Ground-state bootstrap of a Kerr oscillator with three-photon driving

A bosonic mode a has, with no cut-off on the number of quanta,
  H = 0.25a†³a³ − a†²a² − a†a − 0.5(a†³ + a³).
Bound its lowest eigenvalue E₀ on both sides.

Bounds, including derived ones, are rounded outwards (lower ones down, upper ones up). Widths and growth factors come from the printed numbers.

H conserves a†a modulo 3. Means are taken in a ground state, averaged over all phase rotations that fix H and complex conjugation, so they are real. The equation of motion is
  [a, H] = 0.75a†²a³ − 2a†a² − 1.5a†² − a
For y(m, n) = ⟨a†ᵐaⁿ⟩, stationarity is the recursion
  0.75(m − n) y(m + 2, n + 2) + 0.25(m − n)(3m + 3n − 11) y(m + 1, n + 1) + 1.5n y(m + 2, n − 1) − 1.5m y(m − 1, n + 2) + 0.25(m − n)(m² + mn + n² − 7m − 7n + 2) y(m, n) + 1.5n(n − 1) y(m + 1, n − 2) − 1.5m(m − 1) y(m − 2, n + 1) + 0.5n(n − 2)(n − 1) y(m, n − 3) − 0.5m(m − 2)(m − 1) y(m − 3, n) = 0
Some of its first cases, as ⟨[O, H]⟩ = 0, are
  O = a³: 2.25⟨a†²a⁵⟩ − 1.5⟨a†a⁴⟩ − 4.5⟨a†²a²⟩ − 7.5⟨a³⟩ − 9⟨a†a⟩ − 3 = 0
  O = a†a⁴: 2.25⟨a†³a⁶⟩ + 3⟨a†²a⁵⟩ + 1.5⟨a⁶⟩ − 6⟨a†³a³⟩ − 9⟨a†a⁴⟩ − 18⟨a†²a²⟩ − 12⟨a†a⟩ = 0
No operator lowers the ground energy, so ⟨O†[H, O]⟩ ≥ 0:
  O = a: −0.75⟨a†³a³⟩ + 2⟨a†²a²⟩ + 1.5⟨a³⟩ + ⟨a†a⟩ ≥ 0
  O = a†: 0.75⟨a†³a³⟩ + 0.25⟨a†²a²⟩ − 1.5⟨a³⟩ − 5⟨a†a⟩ − 1 ≥ 0
  O = a†a: 4.5⟨a³⟩ ≥ 0
  O = a²: −1.5⟨a†⁴a⁴⟩ + 2.5⟨a†³a³⟩ + 3⟨a†a⁴⟩ + 4⟨a†²a²⟩ + 3⟨a³⟩ ≥ 0
  O = a†²: 1.5⟨a†⁴a⁴⟩ + 9.5⟨a†³a³⟩ − 3⟨a†a⁴⟩ − ⟨a†²a²⟩ − 9⟨a³⟩ − 31⟨a†a⟩ − 8 ≥ 0

For a short certificate, H equals −14.76 + Σ v†Gv, where the positive pivots of G's Gaussian elimination show that it is a sum of squares:
  v = (a³, a†a, 1), G = [0.0283, 0.09265, −0.6419; 0.09265, 0.3067, −2.11721; −0.6419, −2.11721, 14.68214], pivots ≈ 0.028, 0.0034, 0.049
    v†Gv = 0.0283a†³a³ + 0.09265(a†⁴a + a†a⁴) + 0.3067a†²a² − 0.6419(a†³ + a³) − 3.92772a†a + 14.68214
  v = (a†a², a†², a), G = [0.2217, −0.09265, −0.783665; −0.09265, 0.03893, 0.3272; −0.783665, 0.3272, 2.772], pivots ≈ 0.22, 2.1×10⁻⁴, 0.0015
    v†Gv = 0.2217a†³a³ − 0.09265(a†⁴a + a†a⁴) − 1.3067a†²a² + 0.1419(a†³ + a³) + 2.92772a†a + 0.07786
So E₀ ≥ −14.76.

By themselves, squares O†O with O above degree 3 add nothing, since their leading terms can't cancel. They count in the rows that impose both ⟨O†O⟩ ≥ 0 and ⟨O†[H, O]⟩ ≥ 0. The table has the least and greatest ⟨H⟩ that the constraints allow, for all O up to a degree, from exactly checked semidefinite duals. The width between them is relative to 2.09, the best upper bound's gain over the best coherent state, whose energy is about −12.

constraints | free moments | lower | upper | width | seconds
squares only | 6 | −14.70 | none | — | 0.03
both, degree 3 | 9 | −14.70 | −1.52 | 6.3 | 0.09
both, degree 4 | 11 | −14.47 | −3.82 | 5.1 | 0.1
both, degree 5 | 13 | −14.166 | −13.30 | 0.41 | 0.1
both, degree 6 | 16 | −14.110 | −13.76 | 0.17 | 0.2
both, degree 7 | 18 | −14.0926 | −13.88 | 0.10 | 0.2
both, degree 8 | 20 | −14.08706545 | −14.08706542 | 1.4×10⁻⁸ | 0.6

A trial state with 70 oscillator states gives E₀ ≤ −14.08706544. With constraints left out at degree 7, each bound's distance from the opposite end of the best interval, [−14.08706545, −14.08706544], grows by the factor in brackets:

restriction | lower | upper
O above degree 3 only annihilates | −14.55 (×84) | −4.01 (×49)
O above degree 3 has at most one creation operator | −14.25 (×29) | −4.94 (×44)
⟨O†[H, O]⟩ ≥ 0 only to degree 6, stationarity kept | −14.106 (×3.4) | −13.79 (×1.4)
⟨O†O⟩ only to degree 6 | −14.099 (×2.2) | −13.82 (×1.3)

With ⟨H⟩ at most the trial state's energy, the constraints bound other means, beside uncertified values.

mean of | certified at degree 7 | an optimum with squares only
a†a | [4.751, 4.842] | 4.79
a†²a² | [19.47, 20.28] | 19.83

The best coherent state, rounded to a = 2, gives E₀ ≤ −12.000. On the Fock states |2⟩, |5⟩, |8⟩, |11⟩,
  H = [−4, −√15, 0, 0; −√15, −10, −2√21, 0; 0, −2√21, 20, −1.5√110; 0, 0, −1.5√110, 126.5],
and the vector (0.38, 1, 0.28, 0.03) gives E₀ ≤ −14.0851. The ratio ⟨a†²a²⟩/⟨a†a⟩² is in [0.830, 0.899], so the number distribution is narrower than Poisson's.